Effective mass along ∇z from the ground state's density, in a hexagonal lattice with space group P3c1

In the infinite continuum, H = −∇² + (∇²√ρ)/√ρ has ground state √ρ, where

ρ = 1 + 0.2 C₁ − 0.2 C₂
C₁ = [sin(2x − y) − sin(x − 2y) − sin(x + y)] cos z
C₂ = sin(x + 2z) − sin(y − 2z) − sin(x − y − 2z)

The coordinates are the phases of the reciprocal basis vectors, in which ∇² = ∂x² + ∂x∂y + ∂y² + 1.5∂z². For small k along ∇z the lowest band is φ|k|². Bound φ = m/m*, which is also a mean-field condensate's superfluid fraction at this density.

Bounds are rounded outwards (lower ones down, upper ones up). Percentages come from the printed numbers.

For periodic u, the state √ρ exp(iκ(z + u)) has energy κ²J, where J = ⟨ρ|∇(z + u)|²⟩ is a mean over the cell. The best u is exact to order κ², so φ = min J/1.5. Subdividing the cell proves 0.39 ≤ ρ ≤ 1.61, so φ ≥ 0.39. By Cauchy–Schwarz, any conserved current also gives a lower bound. A uniform one gives φ ≥ 1/⟨1/ρ⟩ ≥ 0.89, and straight streamlines (Leggett) the mean of each line's harmonic mean, φ ≥ 0.90. At fixed z, ρ averages to 1, so no u(z) improves on φ ≤ 1.

Any u has a residual r = ∇·ρ∇(z + u), and correcting it would lower J by exactly ⟨r (−∇·ρ∇)⁻¹ r⟩. Replacing ρ there by its extremes puts the minimum between J − R/0.39 and J − R/1.61, where R = ⟨r (−∇²)⁻¹ r⟩. These eleven waves are needed, with −∇²f = tf:

wave | t | mean square
f₁ = [sin(2x − y) − sin(x − 2y) − sin(x + y)] sin z | 4.5 | 3/4
f₂ = cos(x + 2z) + cos(y − 2z) + cos(x − y − 2z) | 7 | 3/2
f₃ = sin 2z | 6 | 1/2
f₄ = sin(3x − 2y − z) + sin(3x − y + z) − sin(2x − 3y − z) − sin(2x + y + z) − sin(x − 3y + z) − sin(x + 2y − z) | 8.5 | 3
f₅ = [cos(2x − y) + cos(x − 2y) + cos(x + y)] sin 2z | 9 | 3/4
f₆ = sin(3x + 2z) − sin(3y − 2z) − sin(3x − 3y − 2z) | 15 | 3/2
f₇ = sin(3x − 2z) − sin(3y + 2z) − sin(3x − 3y + 2z) | 15 | 3/2
f₈ = [cos(4x − 2y) + cos(2x − 4y) + cos(2x + 2y)] sin 2z | 18 | 3/4
f₉ = sin(3x − 2y − 3z) + sin(3x − y + 3z) − sin(2x − 3y − 3z) − sin(2x + y + 3z) − sin(x − 3y + 3z) − sin(x + 2y − 3z) | 20.5 | 3
f₁₀ = sin(x − 4z) − sin(y + 4z) − sin(x − y + 4z) | 25 | 3/2
f₁₁ = sin(2x + 4z) − sin(2y − 4z) − sin(2x − 2y − 4z) | 28 | 3/2

∇z·∇C₁ = −1.5 f₁ and ∇z·∇C₂ = 3 f₂. So u = 0 has r = −0.3 f₁ − 0.6 f₂ and R = 0.3²×(3/4)/4.5 + 0.6²×(3/2)/7 ≈ 0.09214, giving 0.842 ≤ φ ≤ 0.962, which gains nothing from below. Next vary u in f₁ and f₂.

−∇·(C₁∇f₁) = (9/4) f₃ − (9/4) f₅ + (15/8) f₆ − (15/8) f₇ − (9/4) f₈
−∇·(C₂∇f₁) = (3/4) f₄ − (9/4) f₉
−∇·(C₁∇f₂) = (11/8) f₄ + (23/8) f₉
−∇·(C₂∇f₂) = −(25/2) f₁₀ + 7 f₁₁

With coefficients c₁ and c₂, J = 1.5 + 0.45 c₁ + 1.8 c₂ + 3.375 c₁² + 10.5 c₂². Near its minimum, u = −0.067 f₁ − 0.086 f₂ has J ≈ 1.40786 and
r = 0.0015 f₁ + 0.002 f₂ + 0.03015 f₃ + 0.0136 f₄ − 0.03015 f₅ + 0.025125 f₆ − 0.025125 f₇ − 0.03015 f₈ + 0.0796 f₉ + 0.215 f₁₀ − 0.1204 f₁₁.
Then R ≈ 0.00486 (its largest parts being 57% from f₁₀, 19% from f₉ and 16% from f₁₁), so 0.9302 ≤ φ ≤ 0.9366. The best u has the symmetry of ∇z·∇ρ, and all such waves up to a cutoff give:

symmetrized waves in u | J/1.5 ≤ | φ ≥ | φ ≤ | width/(1 − φ) | time
15 with t ≤ 7 | 0.9386 | 0.9303 | 0.9366 | 9.7% | 1 ms
36 with t ≤ 13.5 | 0.9385 | 0.9305 | 0.9366 | 9.4% | 1 ms
86 with t ≤ 25 | 0.9358 | 0.9338 | 0.9353 | 2.3% | 2 ms
193 with t ≤ 43 | 0.93512 | 0.93460 | 0.93500 | 0.61% | 4 ms
402 with t ≤ 72 | 0.934898 | 0.934856 | 0.934888 | 0.049% | 8 ms

So 1.069646 ≤ m*/m ≤ 1.069684. Second order in ρ − 1 gives 1 − 0.09214/1.5, which is provably too high, by about 5.7% of 1 − φ. Along ∇x, φ lies in [0.9850, 0.9852], so that direction is lighter.

Changing the modulation gives:

ρ | second order | certified φ
1 + 0.1 C₁ − 0.1 C₂ | 0.9846 | [0.9844, 0.9845]
1 − 0.2 C₂ | 0.9486 | [0.9458, 0.9460]
1 + 0.2 C₁ | 0.9900 | [0.9897, 0.9898]